Forces and potentials from energy bounds for ¹A₁ and ³A₁ in CH₂⁶⁺ (isosceles triangle with apex angle 30°, R = 1 bohr)

Two electrons move in the continuum around fixed nuclei: H(1) and H(2) are each a distance R from C, at an angle of 30°, where R = 1. In atomic units Ĥ = h₁ + h₂ + 1/r₁₂, with h = −∇²/2 − 1/r_H(1) − 6/r_C − 1/r_H(2). Energies omit the nuclear repulsion, 1/0.5176 + 2·6/1 ≈ 13.932. The point group is C2v, with H(1) at (0, 0.26, −0.72), C at (0, 0, 0.24) and H(2) at (0, −0.26, −0.72). In each of the sectors ¹A₁ (totally symmetric) and ³A₁, the levels are E₀ ≤ E₁ ≤ …, with each multiplet counted once. What does an enclosure of E₀ prove about the exact state?

Bounds are rounded outwards (lower ones and ρ down, upper ones up), and the factor 2λ + 2c − s is rounded up. Relative widths come from the printed numbers.

Certified lower bounds on the levels of h include −20.009 (1a₁), −7.696 (2a₁), −5.822 (3a₁) and −4.097 (4a₁). Their sums bound the levels of Ĥ, as the repulsion is positive. Bazley's projection, 1/r₁₂ ≥ (Q r₁₂ Q)⁻¹ with Q spanned by the pairs of 29 orbitals, restores part of it:

sector | some low configurations without repulsion | Bazley's E₀ ≥ | Bazley's E₁ ≥
¹A₁ | (1a₁)² −40.018, 1a₁ 2a₁ −27.705, 1a₁ 3a₁ −25.831 | −36.675 | −26.362
³A₁ | 1a₁ 2a₁ −27.705, 1a₁ 3a₁ −25.831, 1a₁ 4a₁ −24.106 | −26.503 | −24.636

A normalized ψ of K correlated Gaussians has λ = ⟨Ĥ⟩ and r = (Ĥ − λ)ψ. Even with half its kinetic energy, h is certified to stay above −40. So with T the electrons' kinetic energy and any s > 0, Ĥ + c ≥ (T + s)/2 for c = 80 + s/2. Given ρ ≤ E₁ and μ ≥ ⟨r|(Ĥ + c)⁻¹|r⟩, the weighted Temple inequality bounds λ − E₀ by ε = μ(ρ + c)/(ρ − λ). Where Bazley's bound on E₀ is closer, ε is the distance to that. The part χ of ψ orthogonal to the exact state lies above ρ and has ⟨χ|Ĥ − E₀|χ⟩ ≤ ε, so ‖χ‖² ≤ b = ε/(ρ − λ) and ⟨χ|T|χ⟩ ≤ τ = 2ε + (2λ + 2c − s)b. By hydrogen's inequality ⟨χ|1/r|χ⟩ ≤ ‖χ‖‖∇χ‖, its 1/r₁₂ is at most √(bτ), and its Σ1/r over both electrons twice that. For an operator A ≥ 0, √⟨A⟩ obeys the triangle inequality, so the exact mean lies between the two values (√⟨ψ|A|ψ⟩ ± √⟨χ|A|χ⟩)², once the larger is divided by 1 − b. Each step is rounded outwards, with μ covering the rounding of λ, and each ± has one more unit in its last digit for the rounding of the root before it.

¹A₁ has ρ = −26.362, s = 20 and c = 90. Some smaller bases give:

K | λ | μ | ε | b | τ | √(T in ψ) ± √τ | exact T
16 | −36.4233 | 0.00583 | 0.0369 | 0.00367 | 0.394 | 5.687 ± 0.629 | [25, 41]
32 | −36.42540 | 0.000435 | 0.00276 | 0.000275 | 0.0295 | 5.687 ± 0.173 | [30.4, 34.4]
64 | −36.425561 | 2.34×10⁻⁵ | 0.000148 | 1.48×10⁻⁵ | 0.00159 | 5.6874 ± 0.0400 | [31.89, 32.81]

At K = 128 (12 s), λ = −36.4255688 and μ = 2.21×10⁻⁶. Rounding up, ε = 0.0000140, b = 0.0000140/10.0635688 = 1.40×10⁻⁶, τ = 2·0.0000140 + 87.15·1.40×10⁻⁶ = 0.000151 and √(bτ) = 1.46×10⁻⁵.

A | mean in ψ | its root ± √(bound in χ) | exact mean | relative width
T | 32.34628 | 5.6874 ± 0.0124 | [32.20, 32.49] | 0.90%
1/r₁₂ | 3.433204 | 1.85289 ± 0.00384 | [3.418, 3.448] | 0.87%
Σ1/r_H(1) | 2.020377 | 1.42140 ± 0.00542 | [2.004, 2.036] | 1.6%
Σ1/r_C | 11.360717 | 3.37057 ± 0.00542 | [11.324, 11.398] | 0.65%

³A₁ has ρ = −24.636, s = 20 and c = 90. Some smaller bases give:

K | λ | μ | ε | b | τ | √(T in ψ) ± √τ | exact T
32 | −26.490 | 0.00389 | 0.013 | 0.00702 | 0.778 | 4.698 ± 0.884 | [14, 32]
64 | −26.4921 | 0.000318 | 0.0109 | 0.00588 | 0.652 | 4.698 ± 0.809 | [15, 31]
128 | −26.49226 | 3.60×10⁻⁵ | 0.00127 | 0.000685 | 0.0759 | 4.698 ± 0.277 | [19.5, 24.8]

At K = 256 (42 s), λ = −26.492276 and μ = 7.92×10⁻⁶. Rounding up, ε = 0.000279, b = 0.000279/1.856276 = 0.000151, τ = 2·0.000279 + 107.02·0.000151 = 0.0168 and √(bτ) = 0.00160.

A | mean in ψ | its root ± √(bound in χ) | exact mean | relative width
T | 22.0729 | 4.698 ± 0.131 | [20.8, 23.4] | 12%
1/r₁₂ | 1.16576 | 1.0797 ± 0.0401 | [1.08, 1.26] | 15%
Σ1/r_H(1) | 2.87764 | 1.6964 ± 0.0567 | [2.68, 3.08] | 14%
Σ1/r_C | 7.32927 | 2.7073 ± 0.0567 | [7.02, 7.65] | 8.6%

The total energy E is E₀ ∈ [λ − ε, λ] plus the centres' own [13.9318, 13.9319]. The virial theorem gives the force on a uniform stretch, −R dE/dR = E + ⟨T⟩:

state | E | E + ⟨T⟩ | dE/dR | the frame tends to
¹A₁ | [−22.4938, −22.4936] | [9.7062, 9.9964] | [−10.00, −9.70] | expand
³A₁ | [−12.5608, −12.5603] | [8.2392, 10.8397] | [−10.9, −8.2] | expand

The exact means are ordered as follows.
T: ³A₁ < ¹A₁
1/r₁₂: ³A₁ < ¹A₁
Σ1/r_H(1): ¹A₁ < ³A₁
Σ1/r_C: ³A₁ < ¹A₁